Forces and potentials from energy bounds for ¹Σ⁺ and ³Σ⁺ in two electrons on three charges 3/4 (line with spacings R and 5R/4, R = 2 bohr)

Two electrons move in the continuum around fixed point charges: X(1), X(2) and X(3) lie on a line in that order, with spacings R and 5R/4, where R = 2. In atomic units Ĥ = h₁ + h₂ + 1/r₁₂, with h = −∇²/2 − (3/4)/r_X(1) − (3/4)/r_X(2) − (3/4)/r_X(3). Energies omit the Coulomb energy among the centres, (9/16)/2 + (9/16)/2.5 + (9/16)/4.5 ≈ 0.631. The point group is C∞v, of whose rotations about the z axis only multiples of 45° are used to sort the states. In each of the sectors ¹Σ⁺ (totally symmetric) and ³Σ⁺, the levels are E₀ ≤ E₁ ≤ …, with each multiplet counted once. What does an enclosure of E₀ prove about the exact state?

Bounds are rounded outwards (lower ones and ρ down, upper ones up), and the factor 2λ + 2c − s is rounded up. Relative widths come from the printed numbers.

Certified lower bounds on the levels of h include −0.9535 (1σ), −0.6945 (2σ), −0.4456 (3σ) and −0.3351 (4σ). Their sums bound the levels of Ĥ, as the repulsion is positive. Bazley's projection, 1/r₁₂ ≥ (Q r₁₂ Q)⁻¹ with Q spanned by the pairs of 43 orbitals, restores part of it:

sector | some low configurations without repulsion | Bazley's E₀ ≥ | Bazley's E₁ ≥
¹Σ⁺ | (1σ)² −1.9070, 1σ 2σ −1.6480, 1σ 3σ −1.3991 | −1.4700 | −1.2385
³Σ⁺ | 1σ 2σ −1.6480, 1σ 3σ −1.3991, 1σ 4σ −1.2886 | −1.3638 | −1.1364

A normalized ψ of K correlated Gaussians has λ = ⟨Ĥ⟩ and r = (Ĥ − λ)ψ. Even with half its kinetic energy, h is certified to stay above −1.3. So with T the electrons' kinetic energy and any s > 0, Ĥ + c ≥ (T + s)/2 for c = 2.6 + s/2. Given ρ ≤ E₁ and μ ≥ ⟨r|(Ĥ + c)⁻¹|r⟩, the weighted Temple inequality bounds λ − E₀ by ε = μ(ρ + c)/(ρ − λ). Where Bazley's bound on E₀ is closer, ε is the distance to that. The part χ of ψ orthogonal to the exact state lies above ρ and has ⟨χ|Ĥ − E₀|χ⟩ ≤ ε, so ‖χ‖² ≤ b = ε/(ρ − λ) and ⟨χ|T|χ⟩ ≤ τ = 2ε + (2λ + 2c − s)b. By hydrogen's inequality ⟨χ|1/r|χ⟩ ≤ ‖χ‖‖∇χ‖, its 1/r₁₂ is at most √(bτ), and its Σ1/r over both electrons twice that. For an operator A ≥ 0, √⟨A⟩ obeys the triangle inequality, so the exact mean lies between the two values (√⟨ψ|A|ψ⟩ ± √⟨χ|A|χ⟩)², once the larger is divided by 1 − b. Each step is rounded outwards, with μ covering the rounding of λ, and each ± has one more unit in its last digit for the rounding of the root before it.

¹Σ⁺ has ρ = −1.239, s = 0.5 and c = 2.85. Some smaller bases give:

K | λ | μ | ε | b | τ | √(T in ψ) ± √τ | exact T
32 | −1.4606 | 0.00157 | 0.0094 | 0.0425 | 0.116 | 0.811 ± 0.342 | [0.2, 1.4]
64 | −1.46117 | 0.000202 | 0.00147 | 0.00662 | 0.0181 | 0.811 ± 0.136 | [0.45, 0.91]
128 | −1.461240 | 2.05×10⁻⁵ | 0.000149 | 0.000671 | 0.00183 | 0.8112 ± 0.0429 | [0.59, 0.73]

At K = 256 (48 s), λ = −1.4612475 and μ = 1.90×10⁻⁶. Rounding up, ε = 0.0000138, b = 0.0000138/0.2222475 = 6.21×10⁻⁵, τ = 2·0.0000138 + 2.28·6.21×10⁻⁵ = 0.000170 and √(bτ) = 0.000103.

A | mean in ψ | its root ± √(bound in χ) | exact mean | relative width
T | 0.65811 | 0.8112 ± 0.0132 | [0.636, 0.680] | 6.7%
1/r₁₂ | 0.36088 | 0.6007 ± 0.0103 | [0.348, 0.374] | 7.2%
Σ1/r_X(1) | 1.06526 | 1.0321 ± 0.0145 | [1.035, 1.096] | 5.7%
Σ1/r_X(2) | 1.31438 | 1.1465 ± 0.0145 | [1.281, 1.349] | 5.2%
Σ1/r_X(3) | 0.92735 | 0.9630 ± 0.0145 | [0.899, 0.956] | 6.1%

³Σ⁺ has ρ = −1.137, s = 0.5 and c = 2.85. Some smaller bases give:

K | λ | μ | ε | b | τ | √(T in ψ) ± √τ | exact T
32 | −1.36052 | 0.00131 | 0.00328 | 0.0147 | 0.0431 | 0.895 ± 0.209 | [0.47, 1.24]
64 | −1.36100 | 0.000148 | 0.00114 | 0.00509 | 0.0150 | 0.895 ± 0.124 | [0.59, 1.05]
128 | −1.361050 | 1.43×10⁻⁵ | 0.000110 | 0.000491 | 0.00144 | 0.8954 ± 0.0381 | [0.73, 0.88]

At K = 256 (52 s), λ = −1.3610554 and μ = 1.70×10⁻⁶. Rounding up, ε = 0.0000130, b = 0.0000130/0.2240554 = 5.81×10⁻⁵, τ = 2·0.0000130 + 2.48·5.81×10⁻⁵ = 0.000171 and √(bτ) = 9.97×10⁻⁵.

A | mean in ψ | its root ± √(bound in χ) | exact mean | relative width
T | 0.80174 | 0.8954 ± 0.0132 | [0.778, 0.826] | 6.0%
1/r₁₂ | 0.265507 | 0.51527 ± 0.01000 | [0.255, 0.276] | 7.9%
Σ1/r_X(1) | 1.07109 | 1.0349 ± 0.0143 | [1.041, 1.101] | 5.6%
Σ1/r_X(2) | 1.11234 | 1.0547 ± 0.0143 | [1.082, 1.143] | 5.5%
Σ1/r_X(3) | 1.05430 | 1.0268 ± 0.0143 | [1.025, 1.084] | 5.6%

The total energy E is E₀ ∈ [λ − ε, λ] plus the centres' own [0.6312, 0.6313]. The virial theorem gives the force on a uniform stretch, −R dE/dR = E + ⟨T⟩:

state | E | E + ⟨T⟩ | dE/dR | the frame tends to
¹Σ⁺ | [−0.8301, −0.8299] | [−0.1941, −0.1499] | [0.074, 0.098] | shrink
³Σ⁺ | [−0.7299, −0.7297] | [0.0481, 0.0963] | [−0.049, −0.024] | expand

The exact means are ordered (with overlapping ones in braces) as follows.
T: ¹Σ⁺ < ³Σ⁺
1/r₁₂: ³Σ⁺ < ¹Σ⁺
Σ1/r_X(1): {¹Σ⁺, ³Σ⁺}
Σ1/r_X(2): ³Σ⁺ < ¹Σ⁺
Σ1/r_X(3): ¹Σ⁺ < ³Σ⁺